Raising a lower bound with T1 and T2 operators, a few at a time: 4 electrons in 4 orbitals of diazirine with its C–H4 and C–H5 bonds stretched to 2.25 Å

Diazirine (CH₂N₂, SMILES C1N=N1, with its heavy atoms numbered from the left), with its C–H4 and C–H5 bonds stretched from 1.08 to 2.25 Å. We keep 4 electrons in 4 atom-centred combinations of RHF/def2-SVP orbitals, and freeze the other 18. They are 1 = sp(C), 2 = p(C), 3 = s(H4), 4 = s(H5).

Let a_p and b_p remove an up and a down electron from orbital p, and E_pq = a_p†a_q + b_p†b_q. Then H = Σ h_pq E_pq + ½ Σ (pq|rs) (E_pq E_rs − δ_qr E_ps) is defined by these rounded integrals, with h_pq = h_qp and (pq|rs) = (qp|rs) = (rs|pq). Any others are set to zero. That can drop small repulsion integrals. With that and the rounding, this H is only a model of the active space. Energies are in millihartree.
h11 = −1714, h22 = −1342, h33 = −1136, h44 = −1136, h13 = −61, h14 = −61, h23 = −47, h24 = 47, h34 = −10
(11|11) = 649, (11|22) = 545, (11|33) = 256, (11|44) = 256, (22|22) = 573, (22|33) = 241, (22|44) = 241, (33|33) = 619, (33|44) = 140, (44|44) = 619
(12|12) = 94, (13|13) = 3, (14|14) = 3, (23|23) = 4, (24|24) = 4
(11|13) = −6, (11|14) = −6, (11|23) = −11, (11|24) = 11, (22|13) = −2, (22|14) = −2, (22|23) = −16, (22|24) = 16, (33|12) = 39, (33|13) = −11, (33|24) = 2, (33|34) = 7, (44|12) = −39, (44|14) = −11, (44|23) = −2, (44|34) = 7
(12|23) = 5, (12|24) = 5, (13|23) = 2, (14|24) = −2

E₀ is the lowest energy of this finite-basis H for N↑ = 2 up and N↓ = 2 down electrons. Write u_p = a_p†a_p and d_p = b_p†b_p for the occupations. ⟨H⟩ is linear in the moments, the expectation values of normal-ordered products, which make up the reduced density matrices (RDMs). As H is real, we can take the state to be real, so that a product and its adjoint have the same moment. We also average every state over exchanging up and down, so that ⟨d1⟩ = ⟨u1⟩ and so on. Minimizing ⟨H⟩ over all values of the moments that meet a chosen set of necessary conditions is a semidefinite program, and gives a lower bound (the variational 2-RDM method, or bootstrap).

The N-representability conditions that we impose are:
- Sum rules: ⟨(N↑ − 2)X⟩ = ⟨(N↓ − 2)X⟩ = 0, where X is 1, a_p†a_q or b_p†b_q.
- The square O†O has ⟨O†O⟩ ≥ 0 for every real combination O of the operators in a chosen basis, so that their moment matrix ⟨A†B⟩ is positive semidefinite. It has a block for each way of changing N↑ and N↓, up to exchanging them: a†a (with b†b and 1), a†b, aa, ba, a†a†, a†b†, a and a†. Complete blocks give the P (pair), Q (hole pair) and G (particle–hole) conditions.

For a cubic operator O, the three-body terms cancel in the anticommutator {O†, O} = O†O + OO†, which we take as its square. So ⟨{O†, O}⟩ ≥ 0 is one more condition on the same moments (Erdahl). Cubic operators in the basis get blocks of their own, with entries ⟨{A†, B}⟩. The blocks are a†aa (with b†ba) and b†aa, which if complete give the T2 condition, and aaa and baa, which give T1. As in the T2′ condition, block a†aa can also take linear operators L′ and L″, through ⟨(O + L′)†(O + L′) + (O + L″)(O + L″)†⟩ ≥ 0.

This H is small enough to diagonalize, so we do that first. To make a trial state, we take the main kets of the exact lowest state, and optimize and round their amplitudes. This trial state, which we don't normalize, gives an upper bound. In its kets, pq creates the singlet pair a_p†b_q† + a_q†b_p†, and pp creates a_p†b_p†.
ψ = 200|11 34⟩ + 75|13 24⟩ − 57|11 23⟩ + 57|11 24⟩ − 51|13 44⟩ − 51|14 33⟩ + 38|12 34⟩ − 34|22 34⟩ − 27|11 33⟩ − 27|11 44⟩ − 23|11 22⟩ − 20|13 22⟩ − 20|14 22⟩ − 17|23 44⟩ + 17|24 33⟩ + 14|12 33⟩ − 14|12 44⟩ − 14|33 44⟩ − 4|22 33⟩ − 4|22 44⟩
Its energy is U ≈ −3984.691, and its correlation energy, counted from the determinant of its most occupied natural orbitals, is 131. The orbitals hold 1.71, 0.32, 0.99 and 0.99 electrons, each rounded separately. By the gap we mean U minus the lower bound, and by a gain or loss a rise or fall of the lower bound. We also use E₀ to judge our progress and decide when to stop.

We start with every linear and quadratic operator in the basis. The bound is then −3987.511.

At each step we look for single operators or small groups that would rule out the current minimizer, and shortlist them, mainly by cheap estimates that use ψ. We try each candidate by solving again, and keep the one that raises the bound most per operator. Those that we show or work through are picked afterwards: the winner, and a sample that favours large gains and violations. Choices are made before rounding, and ties or very near ties are broken arbitrarily. Gains, losses and computed bounds follow from the rounded gaps, so a very small gain or loss shows as zero. Moments, matrix entries, weights and other diagnostics are each rounded from unrounded values, so they can disagree in the last digits, or show as zero when small. Numbers are computed in floating point unless they are called proved. Proved bounds are rounded outwards, and the windows between them come from the printed numbers, as do percentages. By the minimizer we mean the optimal moments, taken near their analytic centre if they aren't unique.

Step 1. The gap is 2.820. We try 6 candidates, and show 4.
Gains from some candidates: b1†a3a1, b2†a3a2 and b4†a4a3 → 0.342; b1†a4a1, b2†a4a2 and b3†a4a3 → 0.342; b3a2a1, b2a3a1 and b1a3a2 → 0.342; b4a2a1, b2a4a1 and b1a4a2 → 0.342.
A larger group can help where its members can't. So when progress is slow, we may also add many of a block's operators at once, and repeatedly drop those that the certificate needs least. Of the groups along the way that are small enough for one step (never over 14) and keep over 15% of the gain that the pruning starts with, we take the one that gains most per operator. Blocks that are hardly violated or lack fewer than four operators are left out. A dash means that the operators added gain too little to be worth pruning, or that pruning left no such group. In block a†aa the pruning starts from only 64 of the missing operators.
block | lowest eigenvalue if complete | missing operators | gain from all | group left by pruning | its gain | per operator
a†aa | −0.015 | 96 | 2.803 | – | – | –
b†aa | −0.0085 | 24 | 2.738 | b1†a3a1, b1†a4a1, b1†a3a2, b1†a4a2, b1†a4a3, b3†a3a1, b3†a4a2, b3†a4a3, b4†a3a1, b4†a4a1, b4†a3a2, b4†a4a3 | 1.797 | 0.150
baa | −0.0085 | 24 | 2.738 | b1a2a1, b3a2a1, b4a2a1, b1a3a1, b3a3a1, b1a4a1, b4a4a1, b1a3a2, b4a3a2, b1a4a2, b3a4a2, b4a4a2 | 1.797 | 0.150
We keep b1†a3a1, b1†a4a1, b1†a3a2, b1†a4a2, b1†a4a3, b3†a3a1, b3†a4a2, b3†a4a3, b4†a3a1, b4†a4a1, b4†a3a2 and b4†a4a3.

The dual solution is a certificate: it writes ⟨H⟩ as the bound plus nonnegative terms, such as weighted squares. A term's slack is its value in ψ, so the slacks add up to the gap and show where the bound, or ψ, falls short. In a tight certificate, an operator's square can therefore have a large weight only if the operator nearly annihilates ψ. A certificate's split into squares isn't unique, so squares that we quote in different places can come from different splits.

Step 2. The gap is 1.023. We try 16 candidates.
Slack in each block or other part of the certificate, leaving out any that rounds to zero: a†a 0.32, a†b 0.15, ba 0.21, a†b† 0.18, b†aa 0.16.
As a check, we then solve for each operator not yet in block b†aa, with these gains: b1†a2a1 → 0.088; b2†a2a1 → 0.040; b2†a3a1 → 0.023; b2†a4a1 → 0.064; b2†a3a2 → 0.099; b2†a4a2 → 0.088; b2†a4a3 → 0.094; b3†a2a1 → 0.073; b3†a4a1 → 0.139; b3†a3a2 → 0.069; b4†a2a1 → 0.036; b4†a4a2 → 0.047.
The best of these is also the best of our candidates. We keep b3†a4a1, which takes two electrons from sp(C) and s(H5) and puts one into s(H4). The new certificate has b3†a4a1 in the square of b3†a4a2 − 0.94 b1†a4a3 + 0.85 b4†a3a2 − 0.78 b3†a4a1 + …, with weight 89, and its cross terms with b3†a4a1 supply −138 of the coefficient −148 of ⟨u4a1†a2⟩ in ⟨H⟩.

In tables, O combines the new operators, and perhaps some already in the basis, so that its square has a negative average at the minimizer.

Step 3. The gap is 0.884. We try 16 candidates, and show 6.
Terms with most slack, taking at most one from each block: the square of a1†b2 − 0.73 a1†b3 + 0.73 a1†b4 + 0.44 a4†b2 + … with weight 35 has 0.12; the square of b3a3 + b4a4 − 0.68 b2a2 − 0.15 b3a1 + … with weight 78 has 0.12; the square of a1†b2† + a2†b1† − 0.39 a4†b4† + 0.32 a3†b3† + … with weight 78 has 0.11.
The minimizer has ⟨a2†b4†b2a4⟩ = 0.075 (0.071 in ψ; coefficient 8 in ⟨H⟩, counting every term with this moment). For A = b2†a3a2, B = b4†a4a3 and C = b1†a3a1,
⟨{A†, A}⟩ = ⟨u2⟩ + ⟨u2u3⟩ − ⟨u2d2⟩ − ⟨u2d3⟩ = 0.0528
⟨{A†, B}⟩ = ⟨a2†b4†b2a4⟩ = 0.0746, ⟨{B†, B}⟩ = ⟨u4⟩ + ⟨u3u4⟩ − ⟨u3d4⟩ − ⟨u4d4⟩ = 0.1399
⟨{A†, C}⟩ = −⟨a1†b2†b1a2⟩ = 0.0189, ⟨{B†, C}⟩ = ⟨a1†b4†b1a4⟩ = 0.0676, ⟨{C†, C}⟩ = ⟨u1⟩ + ⟨u1u3⟩ − ⟨u1d1⟩ − ⟨u1d3⟩ = 0.0487
So O = A − B + 0.9C has ⟨{O†, O}⟩ = −0.0047, against 0.00049 in ψ.
Adding b2†a3a2 gains 0.136.
Other candidates:
add | O | ⟨{O†, O}⟩ | in ψ | gain
b2†a4a1 | b1†a3a1 − 0.9 b3†a4a3 − 0.85 b1†a4a1 − 0.64 b4†a4a3 − 0.6 b3†a4a1 − 0.26 b2†a4a1 | −0.00051 | 0.0010 | 0.014
b2†a4a2 | b2†a4a2 + b3†a4a3 + 0.9 b1†a4a1 | −0.0048 | 0.00048 | 0.136
b2†a4a3 | b4†a3a2 − 0.8 b2†a4a3 − 0.7 b3†a4a2 − 0.4 b3†a4a3 + 0.3 b1†a3a1 − 0.13 b1†a3a2 | −0.0011 | 0.00055 | 0.116
b4†a2a1 | b1†a4a1 − 0.5 b4†a2a1 + 0.37 b3†a4a3 + 0.3 b3†a4a1 − 0.3 b3†a4a2 − 0.05 b1†a3a2 | −0.00038 | 0.00019 | 0.042
b3a2a1, b4a2a1, b2a4a1 | b2a4a1 − 0.5 b4a2a1 + 0.3 b3a2a1 | −0.0010 | 0.0032 | 0.008
We keep b2†a3a2, which takes two electrons from p(C) and s(H4) and puts one into p(C).

Step 4. The gap is 0.748. We try 15 candidates, and show 6.
The minimizer has ⟨u2d3⟩ = 0.0997 (0.0987 in ψ). For A = b1†a3a1, B = b2†a3a2, C = b3†a2a1 and D = b1†a4a2,
⟨{A†, A}⟩ = ⟨u1⟩ + ⟨u1u3⟩ − ⟨u1d1⟩ − ⟨u1d3⟩ = 0.04856
⟨{A†, B}⟩ = −⟨a1†b2†b1a2⟩ = 0.01879, ⟨{B†, B}⟩ = ⟨u2⟩ + ⟨u2u3⟩ − ⟨u2d2⟩ − ⟨u2d3⟩ = 0.05239
⟨{A†, C}⟩ = −⟨a1†b2†b3a3⟩ = −0.02923, ⟨{B†, C}⟩ = ⟨a1†b2†b3a3⟩ = 0.02923, ⟨{C†, C}⟩ = ⟨u3⟩ + ⟨u1u2⟩ − ⟨u1d3⟩ − ⟨u2d3⟩ = 0.05546
⟨{A†, D}⟩ = ⟨a1†a3†a4a2⟩ = −0.0516, ⟨{B†, D}⟩ = −⟨a1†b3†b4a2⟩ = 0.0183, ⟨{C†, D}⟩ = ⟨a1†b1†b4a3⟩ = 0.0389, ⟨{D†, D}⟩ = ⟨u1⟩ − ⟨u1d2⟩ − ⟨u1d4⟩ + ⟨u2u4⟩ = 0.353
So O = A − 0.9B + 0.9C + 0.1D has ⟨{O†, O}⟩ = −0.0010, against 0.00083 in ψ.
Adding b3†a2a1 gains 0.075.
Other candidates:
add | O | ⟨{O†, O}⟩ | in ψ | gain
b2†a4a2 | b2†a4a2 + b3†a4a3 + 0.9 b1†a4a1 | −0.0038 | 0.00048 | 0.090
b2†a4a3 | b3†a4a2 + 0.7 b2†a4a3 − 0.6 b4†a3a2 − 0.3 b4†a4a3 − 0.15 b1†a4a2 + 0.1 b3†a4a3 | −0.00088 | 0.00040 | 0.130
b3†a3a2 | b4†a3a2 − 0.5 b4†a4a3 − 0.47 b1†a3a2 + 0.3 b3†a3a2 + 0.15 b3†a3a1 + 0.1 b4†a4a1 | −0.00059 | 0.0010 | 0.052
b4†a4a2 | b1†a4a1 + 0.8 b3†a4a3 + 0.4 b4†a4a1 − 0.37 b4†a4a2 + 0.28 b3†a3a1 + 0.13 b1†a4a2 | −0.00059 | 0.00045 | 0.058
b3a2a1, b2a3a1, b4a4a3 | b2a3a1 − 0.5 b3a2a1 − 0.5 b4a4a3 | −0.0018 | 0.00061 | 0.017
We keep b2†a4a3, which takes two electrons from s(H4) and s(H5) and puts one into p(C).

Step 5. The gap is 0.618. We try 13 candidates, and show 5.
Slack by part: a†a 0.19, a†b 0.09, ba 0.07, a†b† 0.15, b†aa 0.12.
The minimizer has ⟨u2d3⟩ = 0.1011 (0.0987 in ψ) and ⟨u1u3⟩ = 0.3728 (0.3757 in ψ). For A = b1†a3a1, B = b2†a3a2, C = b3†a2a1 and D = b3†a4a3,
⟨{A†, A}⟩ = ⟨u1⟩ + ⟨u1u3⟩ − ⟨u1d1⟩ − ⟨u1d3⟩ = 0.04934
⟨{A†, B}⟩ = −⟨a1†b2†b1a2⟩ = 0.01951, ⟨{B†, B}⟩ = ⟨u2⟩ + ⟨u2u3⟩ − ⟨u2d2⟩ − ⟨u2d3⟩ = 0.05330
⟨{A†, C}⟩ = −⟨a1†b2†b3a3⟩ = −0.02931, ⟨{B†, C}⟩ = ⟨a1†b2†b3a3⟩ = 0.02931, ⟨{C†, C}⟩ = ⟨u3⟩ + ⟨u1u2⟩ − ⟨u1d3⟩ − ⟨u2d3⟩ = 0.05566
⟨{A†, D}⟩ = ⟨a1†b3†b1a4⟩ = 0.0414, ⟨{B†, D}⟩ = ⟨a2†b3†b2a4⟩ = −0.0460, ⟨{C†, D}⟩ = ⟨a1†a2†a4a3⟩ = −0.0722, ⟨{D†, D}⟩ = ⟨u3⟩ + ⟨u3u4⟩ − ⟨u3d3⟩ − ⟨u3d4⟩ = 0.1432
So O = A − B + 0.73C − 0.23D has ⟨{O†, O}⟩ = −0.00069, against 0.00078 in ψ.
Adding b3†a2a1 gains 0.100.
Other candidates:
add | O | ⟨{O†, O}⟩ | in ψ | gain
b2†a3a1 | b3†a4a2 + 0.9 b2†a4a3 + 0.8 b2†a3a2 + 0.5 b3†a4a3 + 0.4 b2†a3a1 + 0.21 b3†a3a1 | −0.0018 | 0.00078 | 0.176
b2†a4a1 | b2†a4a3 + 0.8 b4†a3a1 − 0.4 b2†a4a1 − 0.4 b3†a4a3 − 0.3 b4†a3a2 + 0.24 b4†a4a1 | −0.0014 | 0.0010 | 0.125
b3†a3a2 | b3†a4a2 − 0.7 b4†a3a2 + 0.4 b2†a4a3 + 0.2 b1†a3a2 − 0.2 b1†a4a2 − 0.19 b3†a3a2 | −0.0011 | 0.00076 | 0.210
b4†a4a2 | b4†a3a2 − 0.7 b3†a4a2 − 0.4 b2†a4a3 − 0.2 b1†a3a2 + 0.2 b1†a4a2 − 0.2 b4†a4a2 | −0.0012 | 0.00093 | 0.215
We keep b4†a4a2, which takes two electrons from p(C) and s(H5) and puts one into s(H5).

Step 6. The gap is 0.403. We try 9 candidates, and show 4.
The minimizer has ⟨u2d2⟩ = 0.0355 (0.0349 in ψ). For A = b1†a3a1, B = b2†a3a2, C = b3†a2a1 and D = b3†a4a3,
⟨{A†, A}⟩ = ⟨u1⟩ + ⟨u1u3⟩ − ⟨u1d1⟩ − ⟨u1d3⟩ = 0.04825
⟨{A†, B}⟩ = −⟨a1†b2†b1a2⟩ = 0.01907, ⟨{B†, B}⟩ = ⟨u2⟩ + ⟨u2u3⟩ − ⟨u2d2⟩ − ⟨u2d3⟩ = 0.05229
⟨{A†, C}⟩ = −⟨a1†b2†b3a3⟩ = −0.02921, ⟨{B†, C}⟩ = ⟨a1†b2†b3a3⟩ = 0.02921, ⟨{C†, C}⟩ = ⟨u3⟩ + ⟨u1u2⟩ − ⟨u1d3⟩ − ⟨u2d3⟩ = 0.05564
⟨{A†, D}⟩ = ⟨a1†b3†b1a4⟩ = 0.0404, ⟨{B†, D}⟩ = ⟨a2†b3†b2a4⟩ = −0.0445, ⟨{C†, D}⟩ = ⟨a1†a2†a4a3⟩ = −0.0722, ⟨{D†, D}⟩ = ⟨u3⟩ + ⟨u3u4⟩ − ⟨u3d3⟩ − ⟨u3d4⟩ = 0.139
So O = A − B + 0.8C − 0.2D has ⟨{O†, O}⟩ = −0.00076, against 0.00072 in ψ.
Adding b3†a2a1 gains 0.074.
Other candidates:
add | O | ⟨{O†, O}⟩ | in ψ | gain
b2†a3a1 | b3†a4a2 + 0.9 b2†a4a3 + 0.8 b2†a3a2 + 0.54 b3†a4a3 + 0.4 b2†a3a1 + 0.21 b3†a3a1 | −0.0010 | 0.00058 | 0.091
b2†a4a1 | b1†a4a1 + 0.9 b3†a4a3 + 0.73 b2†a3a2 − 0.54 b2†a4a3 + 0.4 b4†a3a2 + 0.23 b2†a4a1 | −0.00017 | 0.00080 | 0.034
b2†a4a2 | b2†a4a2 + b3†a4a3 + 0.9 b1†a4a1 | −0.0039 | 0.00048 | 0.062
We keep b2†a3a1, which takes two electrons from sp(C) and s(H4) and puts one into p(C). To see why b2†a4a3 and b2†a3a1 go together, note that b2†a4a3|13 44⟩ = b2†a3a1|11 34⟩. These kets have amplitudes −51 and 200 in ψ, so they cancel in b2†a4a3 + 0.26 b2†a3a1. Its square averages to 0.031 in ψ, against 0.052 for b2†a4a3 alone. The new certificate has b2†a3a1 in the square of b3†a4a2 + 0.92 b2†a4a3 + 0.66 b2†a3a2 + 0.41 b2†a3a1 + …, with weight 95, and its cross terms with b2†a3a1 supply 51 of the coefficient 148 of ⟨u3a1†a2⟩ in ⟨H⟩.

Step 7. The gap is 0.312. We try 13 candidates, and show 8.
Slack by part: a†a 0.121, a†b 0.035, ba 0.019, a†b† 0.088, b†aa 0.049.
The minimizer has ⟨a2†b3†b2a3⟩ = 0.0735 (0.0720 in ψ; coefficient 8 in ⟨H⟩) and ⟨u1d2⟩ = 0.0850 (0.0860 in ψ). For A = b3a2a1, B = b2a3a1 and C = b1a3a2,
⟨{A†, A}⟩ = 1 − ⟨u1⟩ − ⟨u2⟩ − ⟨u3⟩ + ⟨u1u2⟩ + ⟨u1d3⟩ + ⟨u2d3⟩ = 0.1387
⟨{A†, B}⟩ = ⟨a2†b3†b2a3⟩ = 0.0735, ⟨{B†, B}⟩ = 1 − ⟨u1⟩ − ⟨u2⟩ − ⟨u3⟩ + ⟨u1u3⟩ + ⟨u1d2⟩ + ⟨u2d3⟩ = 0.0519
⟨{A†, C}⟩ = −⟨a1†b3†b1a3⟩ = −0.0671, ⟨{B†, C}⟩ = ⟨a1†b2†b1a2⟩ = −0.0186, ⟨{C†, C}⟩ = 1 − ⟨u1⟩ − ⟨u2⟩ − ⟨u3⟩ + ⟨u1d2⟩ + ⟨u1d3⟩ + ⟨u2u3⟩ = 0.0478
So O = A − B + 0.9C has ⟨{O†, O}⟩ = −0.0050, against 0.00048 in ψ.
Adding b3a2a1, b2a3a1 and b1a3a2 gains 0.026, though none of them helps alone.
Other candidates:
add | O | ⟨{O†, O}⟩ | in ψ | gain
b1†a2a1 | (no short one found with round coefficients and a sizeable violation) | – | – | 0.073
b2†a2a1 | b1†a4a1 + 0.52 b3†a4a3 − 0.2 b2†a2a1 − 0.16 b4†a4a2 − 0.12 b3†a3a1 + 0.12 b4†a4a3 | −0.00020 | 0.00047 | 0.026
b2†a4a1 | b2†a4a3 − 0.6 b4†a3a2 − 0.43 b3†a4a3 − 0.39 b2†a4a1 + 0.18 b2†a3a1 + 0.16 b4†a4a1 | −0.00030 | 0.00046 | 0.052
b2†a4a2 | b2†a4a2 + b3†a4a3 + 0.9 b1†a4a1 | −0.0050 | 0.00048 | 0.072
b3†a2a1 | b1†a3a1 + 0.96 b3†a2a1 − 0.85 b2†a3a2 + 0.07 b1†a4a2 − 0.05 b4†a4a3 − 0.03 b3†a3a1 | −0.00045 | 0.00030 | 0.030
b3†a3a2 | b2†a3a2 − 0.8 b4†a4a3 − 0.45 b3†a3a2 − 0.36 b3†a3a1 − 0.3 b4†a4a2 − 0.13 b2†a3a1 | −0.0010 | 0.00061 | 0.046
b4†a2a1 | b1†a4a1 + 0.55 b3†a4a3 − 0.4 b4†a2a1 − 0.2 b1†a3a1 + 0.2 b4†a4a3 | −0.00065 | 0.00017 | 0.064
We keep b1†a2a1, which takes two electrons from sp(C) and p(C) and puts one into sp(C). Note that b1†a2a1|13 24⟩ = b4†a4a1|11 34⟩. These kets have amplitudes 75 and 200 in ψ, so they cancel in b1†a2a1 − 0.38 b4†a4a1. Its square averages to 0.072 in ψ, against 0.13 for b1†a2a1 alone. The new certificate has b1†a2a1 in the square of b1†a4a1 − 0.6 b1†a3a1 + 0.57 b3†a4a3 − 0.47 b1†a2a1 + 0.29 b4†a4a1 + …, with weight 66, and its cross terms with b1†a2a1 supply −37 of the coefficient −44 of ⟨d1a2†a3⟩ in ⟨H⟩.

Step 8. The gap is 0.239. We try 7 candidates, and show 3.
Terms with most slack: the square of a1†b2† + a2†b1† + 0.88 a3†b3† + 0.53 a1†b3† + … with weight 42 has 0.05; the square of u4 + d4 + 0.89 u3 − 1.9 + … with weight 81 has 0.05; the square of a1†b2 + 0.67 a2†b2 + 0.55 a4†b4 − 0.53 a1†b3 + … with weight 12 has 0.022.
add | O | ⟨{O†, O}⟩ | in ψ | gain
b2†a2a1 | b2†a2a1 + 0.84 b3†a3a1 + 0.82 b4†a4a1 + 0.15 b2†a4a3 + 0.1 b2†a3a2 + 0.08 b4†a4a2 | −0.00030 | 0.00043 | 0.014
b2†a4a2 | b2†a4a2 + b3†a4a3 + 0.9 b1†a4a1 | −0.0045 | 0.00048 | 0.069
b3†a2a1 | b1†a3a1 + 0.9 b3†a2a1 − 0.86 b2†a3a2 + 0.3 b1†a4a1 − 0.07 b3†a3a1 | −0.00029 | 0.00023 | 0.014
We keep b2†a4a2, which takes two electrons from p(C) and s(H5) and puts one into p(C).

Step 9. The gap is 0.170. We try 5 candidates, and show 4.
Slack by part: a†a 0.063, a†b 0.010, ba 0.015, a†b† 0.045, b†aa 0.037.
Terms with most slack: the square of u4 + d4 + 0.92 u3 − 1.9 + … with weight 78 has 0.042; the square of a3†b3† + 0.95 a1†b2† + 0.95 a2†b1† − 0.42 a4†b4† + … with weight 26 has 0.034; the square of b4†a3a2 + 0.85 b1†a4a1 − 0.84 b2†a4a3 + 0.35 b4†a3a1 + … with weight 121 has 0.025.
add | O | ⟨{O†, O}⟩ | in ψ | gain
b2†a4a1 | (no short one found with round coefficients and a sizeable violation) | – | – | 0.083
b3†a2a1 | b2†a3a2 − 0.94 b1†a3a1 − 0.7 b3†a2a1 − 0.33 b2†a4a2 − 0.1 b1†a2a1 + 0.08 b4†a4a1 | −0.00015 | 0.000048 | 0.009
b3†a3a2 | b1†a3a1 + b2†a3a2 − b4†a4a3 + 0.9 b1†a2a1 − 0.9 b3†a3a2 − 0.9 b4†a4a2 | −0.0012 | 0 | 0.013
b4†a2a1 | b1†a4a1 − 0.9 b2†a4a2 − 0.9 b4†a2a1 + 0.3 b1†a3a1 − 0.07 b4†a4a1 | −0.00030 | 0.00025 | 0.044
We keep b2†a4a1, which takes two electrons from sp(C) and s(H5) and puts one into p(C). Note that b2†a4a3|14 33⟩ = −b2†a4a1|11 34⟩. These kets have amplitudes −51 and 200 in ψ, so they cancel in b2†a4a3 − 0.26 b2†a4a1. Its square averages to 0.031 in ψ, against 0.052 for b2†a4a3 alone. The new certificate has b2†a4a1 in the square of b2†a4a3 − 0.78 b4†a3a2 − 0.73 b3†a4a1 − 0.44 b2†a4a1 + 0.3 b2†a4a2 + …, with weight 124, and its cross terms with b2†a4a1 supply −33 of the coefficient −148 of ⟨u4a1†a2⟩ in ⟨H⟩.

With 20 operators added, the bound is −3984.778 and the gap is 0.087. We stop here, because little is left to gain in this way.

Gains from completing one block: a†aa → 0.070; b†aa → 0.005; aaa → 0.000; baa → 0.005.
Completing every cubic block would leave a gap of 0.017.

To see which of the first 8 choices still matter, we take each out of the final basis in turn:
operators | gain when added | loss if removed now
b1†a3a1, b1†a4a1, b1†a3a2, b1†a4a2, b1†a4a3, b3†a3a1, b3†a4a2, b3†a4a3, b4†a3a1, b4†a4a1, b4†a3a2, b4†a4a3 | 1.797 | 1.895
b3†a4a1 | 0.139 | 0.099
b2†a3a2 | 0.136 | 0.120
b2†a4a3 | 0.130 | 0.376
b4†a4a2 | 0.215 | 0.015
b2†a3a1 | 0.091 | 0.075
b1†a2a1 | 0.073 | 0.040
b2†a4a2 | 0.069 | 0.106

Call an orbital full if it holds over 1.5 electrons in ψ, empty if under 0.5, and otherwise half-full. This is what the bound loses when a whole class of operators is taken out of the basis, leaving aside the constant and any linear operators:
takes electrons from | puts them into | operators | loss
empty, full | full | 1 | 0.040
full, half-full | full | 2 | 0.320
empty, half-full | full | 2 | 0.132
half-full, half-full | full | 1 | 0.284
full, half-full | empty | 2 | 0.145
empty, half-full | empty | 2 | 0.331
half-full, half-full | empty | 1 | 0.376
full, half-full | half-full | 4 | 0.311
empty, half-full | half-full | 3 | 0.389
half-full, half-full | half-full | 2 | 0.415

The sum-of-squares certificate for the conditions that we chose, rounded to rational numbers and verified in exact arithmetic, proves E₀ ≥ −3984.779. These are some of its main squares:
weight | operator | slack
241 | b1†a4a3 − 0.58 b4†a3a1 + 0.5 b3†a4a1 + 0.23 b1†a4a2 + … | 0.001
234 | b2†a4a3 − 0.56 b4†a3a2 + 0.49 b3†a4a2 + 0.36 b2†a4a2 + … | 0.011
126 | b3†a4a2 + 0.98 b4†a3a2 − 0.45 b1†a3a1 − 0.44 b2†a4a2 + … | 0.002
121 | b3†a4a1 + 0.89 b4†a3a1 − 0.36 b2†a3a2 + 0.33 b1†a4a1 + … | 0.002
100 | b1†a4a1 + 0.54 b2†a3a2 − 0.44 b1†a2a1 + 0.38 b4†a4a1 + … | 0.005
60 | b1†a3a1 − 0.56 b4†a4a3 + 0.32 b1†a2a1 + 0.29 b2†a3a2 + … | 0.001
Note that b1†a3a1|12 34⟩ = b4†a4a3|13 24⟩. These kets have amplitudes 38 and 75 in ψ, so they cancel in b1†a3a1 − 0.51 b4†a4a3. Its square averages to 0.016 in ψ, against 0.049 for b1†a3a1 alone.

With the trial state, we have proved −3984.779 ≤ E₀ ≤ −3984.691, a window of 0.088, or 0.067% of ψ's correlation energy. Our earlier diagonalization gave E₀ ≈ −3984.708, so the lower bound is off by 0.071 and the upper by 0.017.